Quantum bond vibrations in [18]annulene, C₁₈H₁₈

In a Su–Schrieffer–Heeger model without Coulomb terms, 18 π electrons in all, each of spin ½, move on 18 carbon atoms, bonded along 1–2–3–4–5–6–7–8–9–10–11–12–13–14–15–16–17–18–1. The one-electron matrix h has −t on each of the 18 bonds, and each t is the coordinate of its own untruncated oscillator, with the potential (t − 1)²/κ and the quantum ω. In units of an unstrained bond's hopping, κ = 0.4 and ω = 0.1. Enclose the ground energy E, counted from the free oscillators' zero-point energy.

Bounds are rounded outwards (lower ones down, upper ones up), and both terms of a bond's energy are rounded so as to lower it. The tables' gaps come from the printed numbers.

At t = 1, det(x + h) = (x − 1)²(x + 1)²(x − 2)(x + 2)(x³ − 3x − 1)²(x³ − 3x + 1)². The occupied Hückel levels are −2.000, −1.879, −1.879, −1.532, −1.532, −1.000, −1.000, −0.347, −0.347, which before rounding give −23.035. A Lewis structure that doubles 1–18, 2–3, 4–5, 6–7, 8–9, 10–11, 12–13, 14–15, 16–17, at t = 1.4, gives E ≤ −9·2.4 = −21.6.

At any geometry the electrons' energy is at least −tr|X|, with X = h − μ, and tr|X| ≤ tr(A + XA⁻¹X)/2 for every matrix A > 0. That is quadratic in the t's, so H lies above a set of softened harmonic oscillators. For μ = 0 and a diagonal A, each atom adds −A/2. A bond gains −ct², with c the mean of 1/A on its two atoms, and its ground energy is −c/(1 − κc) + (ω/2)(√(1 − κc) − 1).
A = 1.8, as in McClelland's bound, gives E ≥ −18·0.9 − 18(0.7143 + 0.006) = −29.1654.

From above, relaxing the bonds to t = 1 + κp, with p the bond order, moves the levels to −2.51, −2.36, −2.36, −1.92, −1.92, −1.26, −1.26, −0.44, −0.44, at an elastic cost of 2.948. From the unrounded levels, that determinant gives E ≤ −25.982, and mixing in states with one phonon and one electron–hole pair gives E ≤ −26.026 (40 ms). The unrounded levels' HOMO–LUMO gap goes from 0.695 to 0.872. The tables give upper minus lower bound relative to the upper bound's gain over Hückel, here 2.991. The choice A = |X|, with μ at the Fermi level, makes the inequality exact at one geometry. At the relaxed one its diagonal is 1.61, 1.61, 1.61, 1.61, 1.61, 1.61, 1.61, 1.61, 1.61, 1.61, 1.61, 1.61, 1.61, 1.61, 1.61, 1.61, 1.61, 1.61. The first row is worked above, and each later bound is a separate certificate with a full matrix A.
A | E ≥ | gap
a number | −29.1654 | 105%
|X| with every t ≈ 1.26 | −26.176 | 5.0%
|X| at the relaxed geometry | −26.176 | 5.0%
optimized (7 ms) | −26.172 | 4.9%

At the relaxed geometry the comparison potential touches the true one and is convex, so for classical nuclei that geometry is the global minimum (to 10⁻⁶ in energy). The optimized A leaves frequencies of 0.69 to 0.89 times ω. Against the determinant it loses 0.190, 2.1% of that in the potential's minimum and 97.9% in zero-point energy, while the phonon admixture gains 0.044. Uncertified:
bonds | Hückel p | relaxed t | mean t in the lower bound
1–2, 1–18, 2–3, 3–4, 4–5, 5–6, 6–7, 7–8 and 10 more | 0.64 | 1.26 | 1.25

one change | range of relaxed t | E ≥, relaxed A | E ≥, optimized A | E ≤ | gap
ω = 0.03 | as above | −26.041 | −26.041 | −25.996 | 1.5%
ω = 0.3 | as above | −26.561 | −26.528 | −26.097 | 14%
ω = 0.5 | as above | −26.946 | −26.863 | −26.155 | 23%
ω = 1 | as above | −27.909 | −27.641 | −26.266 | 43%
κ = 0.1 | 1.06 | −23.824 | −23.824 | −23.784 | 5.3%
κ = 0.2 | 1.13 | −24.610 | −24.609 | −24.533 | 5.1%
κ = 0.3 | 1.19 | −25.394 | −25.391 | −25.280 | 4.9%
κ = 1.2 | 1.52 to 1.99 | unstable | −32.406 | −32.021 | 4.3%
κ = 1.5 | 1.54 to 2.31 | unstable | −34.806 | −34.400 | 3.6%